Temple's bound with a proved gap for a 12-site piece of the triangular lattice in the Hubbard model

The sites, with one orbital each, lie on a triangular grid:

 1   2       3
   4   5   6   7
     8   9  10
  11  12

The 21 nearest-neighbour bonds are 1–2, 4–5–6–7, 8–9–10, 11–12, 1–4, 2–4, 2–5, 3–6, 3–7, 4–8, 5–8, 5–9, 6–9, 6–10, 7–10, 8–11, 8–12 and 9–12. The Hamiltonian is H = −Σ tᵢⱼhᵢⱼ + U Σ nᵢ↑nᵢ↓, where hᵢⱼ = Σσ (c†ᵢσ cⱼσ + h.c.) hops along a bond. The hopping tᵢⱼ is 2 on 4–5, and 1 on the other bonds, with U = 3.

With four electrons and total spin 1, this finite lattice model has 2,145 multiplets, with energies E₀ ≤ E₁ ≤ …. We bound E₀ from both sides, using only products of the Hamiltonian with vectors.

Bounds are rounded outwards: lower ones (including Temple's ρ) down, and upper ones (the mean energies) up. Differences and percentages come from the printed numbers.

Temple's inequality says that a state with mean energy m and variance σ² gives E₀ ≥ m − σ²/(ρ − m), provided that m < ρ ≤ E₁. It follows from ⟨(H − E₀)(H − ρ)⟩ ≥ 0. A Ritz value for E₁ is an upper bound, so it can't serve as ρ. But the repulsion is positive, so no level Eⱼ falls as U grows, and at U = 0 all are known. The one-electron levels are −4.282, −2.711, −2.079, −0.607, −0.246, 0.429, 0.795, 1, 1.410, 1.607, 2.024 and 2.661. Listing their occupations from the lowest up, the free triplets begin:

level | occupations | energy
E₀ | 211 | −13.354
E₁ | 2101 | −11.882
E₂ | 121 | −11.783
E₃ | 21001 | −11.521
E₄ | 2011 | −11.250
E₅ | 112 | −11.151

So ρ = −11.883 is valid at U = 3. The trial states are Lanczos vectors grown from the free ground triplet, which has Σ⟨nᵢ↑nᵢ↓⟩ = 0.0035 + 0.0145 + 0.0016 + 0.0604 + 0.0731 + 0.0292 + 0.0048 + 0.0440 + 0.0322 + 0.0072 + 0.0038 + 0.0128 = 0.2871, and so m ≈ −13.354 + 3×0.2871. The tridiagonal matrix begins with −12.49, −1.27, −3.95, −3.81, −3.85 on its diagonal and 1.36, 2.74, 3.92, 3.19 beside it. Lehmann's bound is Temple's for the vector of the same Krylov space that makes it highest. Widths are shares of the 0.180 that m gains in all.

Lanczos steps | m ≥ E₀ | σ² | ρ − m | Temple | width | Lehmann | width
0 | −12.492 | 1.84 | 0.609 | −15.6 | 1727% | −15.6 | 1727%
1 | −12.654 | 0.105 | 0.771 | −12.80 | 81% | −12.79 | 76%
2 | −12.6676 | 0.0249 | 0.7846 | −12.700 | 18% | −12.693 | 14%
3 | −12.6712 | 0.00522 | 0.7882 | −12.6779 | 3.7% | −12.6763 | 2.8%
4 | −12.67195 | 0.00163 | 0.78895 | −12.6741 | 1.2% | −12.6734 | 0.81%
6 | −12.672252 | 0.000307 | 0.789252 | −12.67265 | 0.22% | −12.67245 | 0.11%
8 | −12.672307 | 0.000041 | 0.789307 | −12.672359 | 0.029% | −12.672335 | 0.016%
10 | −12.672313 | 0.0000066 | 0.789313 | −12.672322 | 0.0050% | −12.672318 | 0.0028%

Taking E₀ ≈ −12.672313, after one step the upper bound is off by 0.018 and Temple's by 0.13. The inequality allows the admixed states to sit at ρ, 0.789 above E₀, while their typical excitation energy σ²/(m − E₀) is 0.105/0.018 ≈ 5.8. The numerical E₁ ≈ −11.278 in place of ρ would narrow Temple's last bracket by a factor of 1.77. Temple's last bound is −12.672322, and Lehmann's best gives −12.672318 ≤ E₀ ≤ −12.672313. This triplet is nondegenerate, with the next at least 0.789313 higher.